Freezing one spin at a time: a lower bound for an 11-site piece of the triangular lattice in the Hubbard model

The sites, with one orbital each, lie on a triangular grid:

   1
 2   3   4
   5   6   7   8
             9  10  11

The 17 nearest-neighbour bonds are 1–2–3–4, 5–6–…–11, 1–3, 2–5, 3–5, 3–6, 4–6, 4–7, 7–9 and 8–10. The Hamiltonian is H = −t Σ hᵢⱼ + U Σ nᵢ↑nᵢ↓, where hᵢⱼ = Σσ (c†ᵢσ cⱼσ + h.c.) hops along a bond. Here t = 1 and U = 1, so energies are in units of t.

We bound E₀, the lowest energy of this finite lattice model with 10 electrons, from below using only 11×11 matrices.

Bounds are rounded outwards (lower ones down, upper ones up), unless marked “about”. Gaps and percentages come from the printed numbers.

The one-electron levels are −3.482, −2.630, −1.428, −0.511, −0.139, 0.744, 1 (twice), 1.503, 1.803 and 2.139, so 10 free electrons close a shell below a gap of 0.883. Minimizing the one-body part and the interaction separately gives about −16.38. From above, the best determinant found gives −14.0041 and a Lanczos vector of spin 0 over 213,444 determinants gives E₀ ≤ −14.1590, a correlation energy of 0.1549.

Every multiplet has a state with five electrons of each spin. Write H = H↑ + H↓, where H↑ has the up spins' one-body terms and half of the interaction. The down electrons don't move in H↑ (a Falicov–Kimball model), so its minimum is found by freezing them on five sites, raising those by 0.5, and filling the lowest five levels. H↓ has the same minimum. There are 462 patterns, in 336 symmetry classes, and all were bounded in interval arithmetic in 0.01 s. These are the lowest eight and the highest two. A bond is cut if just one of its ends holds a frozen electron.

frozen on | equivalent patterns | bonds cut | moving electrons there | energy ≥
{2, 3, 6, 8, 9} | 1 | 12 | 1.61 | −7.3307
{2, 3, 6, 7, 8} | 2 | 11 | 1.60 | −7.3243
{2, 3, 7, 8, 9} | 1 | 10 | 1.66 | −7.3201
{3, 6, 7, 8, 9} | 1 | 9 | 1.66 | −7.3142
{2, 3, 6, 8, 10} | 2 | 12 | 1.62 | −7.3015
{2, 3, 7, 8, 10} | 2 | 12 | 1.63 | −7.3011
{2, 6, 7, 8, 9} | 1 | 9 | 1.68 | −7.2986
{2, 3, 8, 9, 10} | 1 | 9 | 1.68 | −7.2982
{1, 5, 6, 10, 11} | 1 | 9 | 2.50 | −6.8891
{1, 4, 5, 10, 11} | 1 | 10 | 2.53 | −6.8618

With {2, 3, 6, 8, 9} frozen, the filled levels are −3.207, −2.352, −1.281, −0.391 and −0.099, and the next is 0.842. Before rounding, the filled levels add up to the table's first energy, so E₀ ≥ 2×(−7.3307) = −14.6614. That closes 77% of the distance from −16.38 to the upper bound and leaves 324% of the correlation energy.

Nothing yet makes the frozen and the moving electrons share one density, as the two spins do at Sᶻ = 0 in any multiplet. Adding Σ wᵢ(nᵢ↑ − nᵢ↓) to H↑ and subtracting it from H↓ leaves H unchanged, and keeps the halves mirror images. A moving electron now pays wᵢ and a frozen one −wᵢ. The table gives mean densities per spin and site for the pattern above, each rounded on its own, and tuned values of w, with w₁ = 0.

equivalent sites | frozen | moving | trial state | w
1 | 0 | 0.65 | 0.55 | 0
2 | 1 | 0.32 | 0.40 | −0.08
3 | 1 | 0.30 | 0.35 | −0.11
4 | 0 | 0.52 | 0.48 | −0.04
5 | 0 | 0.67 | 0.61 | 0.03
6 | 1 | 0.33 | 0.43 | −0.07
7 | 0 | 0.43 | 0.41 | −0.08
8, 9 | 1 | 0.33 | 0.36 | −0.11
10 | 0 | 0.47 | 0.48 | −0.02
11 | 0 | 0.64 | 0.57 | 0.04

lowest patterns now | bonds cut | filled levels' sum ≥ | Σw over the pattern | energy ≥
{1, 5, 8, 10, 11} | 8 | −7.1631 | −0.06 | −7.1031
{1, 2, 5, 8, 11} | 8 | −7.2225 | −0.12 | −7.1025
{2, 5, 6, 8, 11} | 10 | −7.2920 | −0.19 | −7.1020
{1, 2, 6, 8, 11} | 11 | −7.3214 | −0.22 | −7.1014
{1, 4, 6, 8, 11} | 11 | −7.2811 | −0.18 | −7.1011
{1, 3, 5, 8, 11} | 10 | −7.2507 | −0.15 | −7.1007

So E₀ ≥ 2×(−7.1031) = −14.2062, and the gap shrinks by 91%, to 30% of the correlation energy. For other U and electron numbers N the same steps give:

U | N | a lowest pattern at w = 0 | bonds cut | E₀ ≥ | with tuned w | E₀ ≤ (determinant)
−4 | 10 | {1, 4, 5, 8, 11} | 12 | −29.584 | −28.955 | −27.190
0.5 | 10 | {2, 3, 6, 8, 9} | 12 | −15.493 | −15.251 | −15.187
2 | 10 | {2, 3, 6, 7, 8} | 11 | −13.177 | −12.468 | −11.655
4 | 10 | {2, 3, 6, 7, 8} | 11 | −10.875 | −10.228 | −8.042
8 | 10 | {2, 6, 8, 9, 11} | 12 | −8.343 | −7.883 | −5.276
16 | 10 | {2, 6, 8, 9, 11} | 12 | −6.373 | −5.952 | −3.539
1 | 4 | {1, 11} | 3 | −12.124 | −11.850 | −11.800
1 | 6 | {1, 5, 11} | 6 | −14.624 | −14.318 | −14.210
1 | 8 | {1, 4, 5, 8} | 11 | −15.049 | −14.820 | −14.586
1 | 12 | {2, 3, 4, 6, 8, 9} | 11 | −12.403 | −11.897 | −11.470
1 | 14 | {3, 5, 6, 7, 8, 9, 10} | 7 | −9.230 | −8.931 | −8.573
1 | 16 | {2, 3, 4, 5, 6, 7, 8, 10} | 6 | −5.538 | −5.119 | −4.943